The spectral gap from a supersymmetric partner

(a) On the line let W = x³/4 − (1/4)x|x| + x and H₋ = −d²/dx² + W² − W′. Bound the gap Δ above its ground state.
(b) As in (a), with W = 3x³/2 − (1/4)x|x| + x.

Bounds are rounded outwards (lower ones down, upper ones up). Percentages come from the rounded numbers as printed.

(a) With Q = d/dx + W, H₋ = Q†Q annihilates the normalizable exp(−∫W). QQ† has the same spectrum without that zero, so Δ is the lowest level of H = QQ† = −d²/dx² + V, with V = W² + W′. V and its ground state are even, so only x > 0 is written. For x > 0, V = x⁶/16 − x⁵/8 + 9x⁴/16 − x³/2 + 7x²/4 − x/2 + 1.

As H = H₋ + 2W′ and
  2W′ − 11/6 = 3x²/2 − x + 1/6 = (3/2)(x − 1/3)² ≥ 0
the Bakry–Émery bound is Δ ≥ 11/6 > 1.833.

For real w(x), integrating ‖ψ′ + wψ‖² by parts gives H = A†A + U, with A = d/dx + w and U = V + w′ − w² (w(0) = 0 leaves no boundary term). As A†A ≥ 0, Δ ≥ inf U, and a number lies under U if the difference can be written with no negative term.

With w = ax, U = x⁶/16 − x⁵/8 + 9x⁴/16 − x³/2 + (7/4 − a²)x² − x/2 + a + 1, and inf U is largest near a = 1.15. For w = 6x/5,
  w′ = 6/5 and w² = 36x²/25
  U = x⁶/16 − x⁵/8 + 9x⁴/16 − x³/2 + 31x²/100 − x/2 + 11/5
  U − 973/500 = (1/16)x⁴(x − 1)² + (1/2)(x² − x/2 − 1/5)² + (5/13)(x − 39/50)² + x²/2600 ≥ 0
so Δ ≥ 973/500 = 1.946.

With w = bx³ + ax, U = (1/16 − b²)x⁶ − x⁵/8 + (9/16 − 2ab)x⁴ − x³/2 + (−a² + 3b + 7/4)x² − x/2 + a + 1, and inf U is largest near a = 1.19 and b = 0.150. For w = 3x³/20 + 59x/50,
  w′ = 9x²/20 + 59/50 and w² = 9x⁶/400 + 177x⁴/500 + 3481x²/2500
  U = x⁶/25 − x⁵/8 + 417x⁴/2000 − x³/2 + 2019x²/2500 − x/2 + 109/50
  U − 1039/500 = (x − 1/2)²[(x − 3/2)²(x²/25 + 7x/200 + 33/500) + (1/16)(x − 2)² + x/800 + 19/2000] + 11x³/4000 + 129x²/40000 ≥ 0
so Δ ≥ 1039/500 = 2.078.

No orthogonality is needed for an upper bound on the partner. The state ψ = e^(−a²x²/2) has ⟨xⁿ⁺²⟩/⟨xⁿ⟩ = (n + 1)/(2a²) and ⟨x⟩ = 1/(√π·a), and kinetic energy a²/2. So ⟨H⟩ = a²/2 + 15/(128a⁶) − 1/(4√π·a⁵) + 27/(64a⁴) − 1/(2√π·a³) + 7/(8a²) − 1/(2√π·a) + 1, which has a minimum near a = 1.17, and a = 7/6 gives Δ ≤ 49/72 + 10935/235298 − 1944/(16807√π) + 2187/9604 − 108/(343√π) + 9/14 − 3/(7√π) + 1 < 2.113.

So 2.078 ≤ Δ ≤ 2.113, a gap of 1.7% of Δ itself. Numerically (uncertified) Δ ≈ 2.1053. On the same scale the lower bounds 1.833, 1.946 and 2.078 miss it by 13%, 7.6% and 1.3%, and the upper by 0.37%.

(b) For x > 0, V = 9x⁶/4 − 3x⁵/4 + 49x⁴/16 − x³/2 + 11x²/2 − x/2 + 1.

As H = H₋ + 2W′ and
  2W′ − 71/36 = 9x² − x + 1/36 = 9(x − 1/18)² ≥ 0
the Bakry–Émery bound is Δ ≥ 71/36 > 1.972.

With w = ax, U = 9x⁶/4 − 3x⁵/4 + 49x⁴/16 − x³/2 + (11/2 − a²)x² − x/2 + a + 1, and inf U is largest near a = 2.44. For w = 5x/2,
  w′ = 5/2 and w² = 25x²/4
  U = 9x⁶/4 − 3x⁵/4 + 49x⁴/16 − x³/2 − 3x²/4 − x/2 + 7/2
  U − 51/16 = (x − 1/2)²(9x⁴/4 + 3x³/2 + 4x² + 3x + 5/4) + x³/8 ≥ 0
so Δ ≥ 51/16 > 3.187.

The state ψ = e^(−a²x²/2) has ⟨xⁿ⁺²⟩/⟨xⁿ⟩ = (n + 1)/(2a²) and ⟨x⟩ = 1/(√π·a), and kinetic energy a²/2. So ⟨H⟩ = a²/2 + 135/(32a⁶) − 3/(2√π·a⁵) + 147/(64a⁴) − 1/(2√π·a³) + 11/(4a²) − 1/(2√π·a) + 1, which has a minimum near a = 1.75, and a = 7/4 gives Δ ≤ 49/32 + 17280/117649 − 1536/(16807√π) + 12/49 − 32/(343√π) + 44/49 − 2/(7√π) + 1 < 3.556.

So 3.187 ≤ Δ ≤ 3.556, a gap of 10% of Δ itself. Numerically (uncertified) Δ ≈ 3.5309. On the same scale the lower bounds 1.972 and 3.187 miss it by 44% and 9.7%, and the upper by 0.71%.